A band-filling lower bound for the Hubbard model on the simple cubic lattice at n = 3/5

Spin-½ electrons move on an infinite three-dimensional lattice. The bond vectors, in the lattice basis, are (1,0,0), (0,1,0), (0,0,1). Each site has six bonds.

  H = −Σ_bonds t T_ij + Σ_sites U d_i,

with T_ij = Σ_σ (c†_iσ c_jσ + h.c.), n_i = n_i↑ + n_i↓ and d_i = n_i↑ n_i↓. Here t = 1 and U = 16. There are n = 3/5 electrons per site, and e is the ground-state energy per site. How well does Pauli's principle for the Hubbard operators bound e?

Bounds are rounded outwards (lower ones down, upper ones up). Gaps and percentages come from the printed numbers.

All sites are equivalent, so a ground state averaged over lattice symmetries and spin rotations has ⟨n_iσ⟩ = 3/10. Split c_σ into ξ_σ = c_σ(1 − n_−σ) and η_σ = c_σ n_−σ. Their mean anticommutators are 7/10 and 3/10, with no cross term. On a site Σ_σ η†η = 2d and ξ†η = 0, so for any μ and λ, H − μN is a quadratic form in (ξ, η). Each level ε of the hopping matrix gives it the block [[ε − μ, ε − λ], [ε − λ, ε − μ + 8]]. Since 0 ≤ A†A ≤ {A, A†} for any sum A of these operators, the matching block of occupations lies between 0 and diag(7/10, 3/10). Its least energy f is the sum of the negative eigenvalues of that diagonal matrix times the form's block. They solve E² − τE + D = 0, with τ the product's trace and D its determinant. With both spins,
  e ≥ 0.6μ + 2 avg f(ε),
where avg is the mean over the levels.

The band is ε = −2 cos k₁ − 2 cos k₂ − 2 cos k₃. Let w sum the products of t over the walks of j steps from the origin to each site. By j:
    1: 1 on (−1,0,0), (0,−1,0), (0,0,−1), (0,0,1), (0,1,0), (1,0,0). Σw² = 6.
    2: 6 on (0,0,0); 2 on (−1,−1,0), (−1,0,−1), (−1,0,1), (−1,1,0), (0,−1,−1), (0,−1,1), (0,1,−1), (0,1,1), (1,−1,0), (1,0,−1), (1,0,1), (1,1,0); 1 on (−2,0,0), (0,−2,0), (0,0,−2), (0,0,2), (0,2,0), (2,0,0). Σw² = 90.
    3: 15 on 6 sites; 6 on 8 sites; 3 on 24 sites; 1 on 6 sites. Σw² = 1860.
    4: 90 on (0,0,0); 48 on 12 sites; 28 on 6 sites; 12 on 24 sites; 6 on 12 sites; 4 on 24 sites; 1 on 6 sites. Σw² = 44730.
    5: 310 on 6 sites; 180 on 8 sites; 110 on 24 sites; 45 on 6 sites; 30 on 24 sites; 20 on 24 sites; 10 on 24 sites; 5 on 24 sites; 1 on 6 sites. Σw² = 1172556.
    6: 1860 on (0,0,0); 1200 on 12 sites; 795 on 6 sites; 480 on 24 sites; 300 on 12 sites; 210 on 24 sites; 90 on 8 sites; 66 on 6 sites; 60 on 48 sites; 30 on 24 sites; 20 on 12 sites; 15 on 24 sites; 6 on 24 sites; 1 on 6 sites. Σw² = 32496156.
The moment M_j = avg ε^j is (−1)^j w at the start, and M_2j = Σw². So M_2 = 6, M_4 = 90, M_6 = 1860 and M_8 = 44730, and odd ones vanish.

A site's |t| add up to 6, so x = ε/6 lies in [−1, 1], and any polynomial p(x) ≤ f there gives a bound. It suffices that p ≤ 0, p ≤ τ and p² − τp + D ≥ 0, which exact root isolation confirms. The mean of x^j is M_j/6^j, shown rounded where it is long.
  μ = −0.3, λ = −2.7: τ = ε + 2.7, D = 0.672ε − 1.008, p = −2.551x² + 1.847x − 0.335, and −0.18 + 2(−0.335 − 2.551 × 1/6) gives e ≥ −1.7004.
  μ = −0.5, λ = −2.5: τ = ε + 2.9, D = 0.84ε − 0.42, p = 1.248x⁴ + 0.655x³ − 3.23x² + 1.522x − 0.196, and −0.3 + 2(−0.196 − 3.23 × 1/6 + 1.248 × 5/72) gives e ≥ −1.5954.
  μ = −0.6, λ = −2.3: τ = ε + 3, D = 0.966ε − 0.0273, p = −2.429x⁶ − 1.383x⁵ + 3.984x⁴ + 2.111x³ − 3.917x² + 1.234x − 0.114, and −0.36 + 2(−0.114 − 3.917 × 1/6 + 3.984 × 5/72 − 2.429 × 0.039866) gives e ≥ −1.5341.
For the last, with each entry rounded from its exact value:
ε | τ | D | roots | f | p
−6 | −3.000 | −5.823 | −4.341, 1.341 | −4.341 | −4.438
−4.5 | −1.500 | −4.374 | −2.972, 1.472 | −2.972 | −2.977
−3 | 0 | −2.925 | −1.710, 1.710 | −1.710 | −1.720
−1.5 | 1.500 | −1.476 | −0.678, 2.178 | −0.678 | −0.684
0 | 3.000 | −0.027 | −0.009, 3.009 | −0.009 | −0.114
1.5 | 4.500 | 1.422 | 0.342, 4.158 | 0 | −0.004
3 | 6.000 | 2.871 | 0.524, 5.476 | 0 | −0.045
4.5 | 7.500 | 4.320 | 0.629, 6.871 | 0 | −0.001
6 | 9.000 | 5.769 | 0.695, 8.305 | 0 | −0.514

Upper bounds come from trial states. Uncorrelated sites, filled at random so as to minimize just the on-site terms, have energy 0. A Hartree–Fock state (local spins up to 0.30, a net spin of 0.30 per site) gives e ≤ −0.9664. Separate rods holding 2/3 of the bonds, in matrix-product states of bond dimension 50, give e ≤ −0.9001. A gap is the distance from a lower bound to −0.9664, relative to the energy 0.9664 gained over the uncorrelated sites.

Higher degrees use longer walks:
highest degree allowed | μ | λ | lower bound | gap | seconds
2 | −0.3 | −2.7 | −1.7004 | 76% | 0.1
4 | −0.5 | −2.5 | −1.5954 | 65% | 0.1
6 | −0.6 | −2.3 | −1.5341 | 59% | 0.1
8 | −0.64 | −2.24 | −1.5146 | 57% | 0.1
12 | −0.7 | −2.15 | −1.4933 | 55% | 0.2
16 | −0.78 | −2.11 | −1.4835 | 54% | 0.3
24 | −0.77 | −2.07 | −1.4744 | 53% | 0.6

Bounding the two parts of H separately gives −1.7434 for the free band (at degree 24) and 0 for the on-site term, a gap of 80%. The table's last row closes 35% of that. With λ = μ, so that no multiple of ξ†η = 0 is added to H − μ Σ c†c, degree 24 gives −1.5686 in place of −1.4744.

Anderson's bound instead spreads one cell of H − μN over equivalent terms of an operator h on the sites 001 010 011 012 021 111, numbered from 1, and takes its lowest level over all particle numbers. Sites are named by position, so 100 is the site at (1,0,0). The best weights, at μ = 0.56, round to
  h = −3(T_13 + T_23 + T_34 + T_35 + T_36)/5 + 6.51(d_1 + d_2 + d_4 + d_5 + d_6)/5 + 9.49 d_3 − 0.39(n_1 + n_2 + n_4 + n_5 + n_6)/5 − 0.17 n_3.
With 0, 1, 2, … electrons the lowest levels are about 0.00, −1.47, −2.194, −2.189, −2.197, −2.176, −1.89, −0.75, 0.42, 1.59, 2.76, 5.34, 14.88. The proved minimum gives e ≥ −2.1969 + 0.56 × 0.6 = −1.8609. A separate certificate, not shown, has less rounded coefficients, and its own minimum over all particle numbers gives −1.8603.
Below, n varies, and new upper bounds are from mean-field states.
n | separate parts | degree 24 | cluster | upper bound
1/4 | −1.0147 | −0.9842 | −1.3953 | −0.7831
1/2 | −1.5856 | −1.4226 | −1.8847 | −1.0014
3/5 | −1.7434 | −1.4744 | −1.8603 | −0.9664
3/4 | −1.9156 | −1.3881 | −1.6917 | −0.7826
1 | −2.0252 | −0.6360 | −0.7799 | −0.3619
The cluster never beats the degree-24 bound here.

Result: −1.4744 ≤ e ≤ −0.9664, a gap of 53%. The lower bound comes from band filling at degree 24, by a separate certificate that is not shown.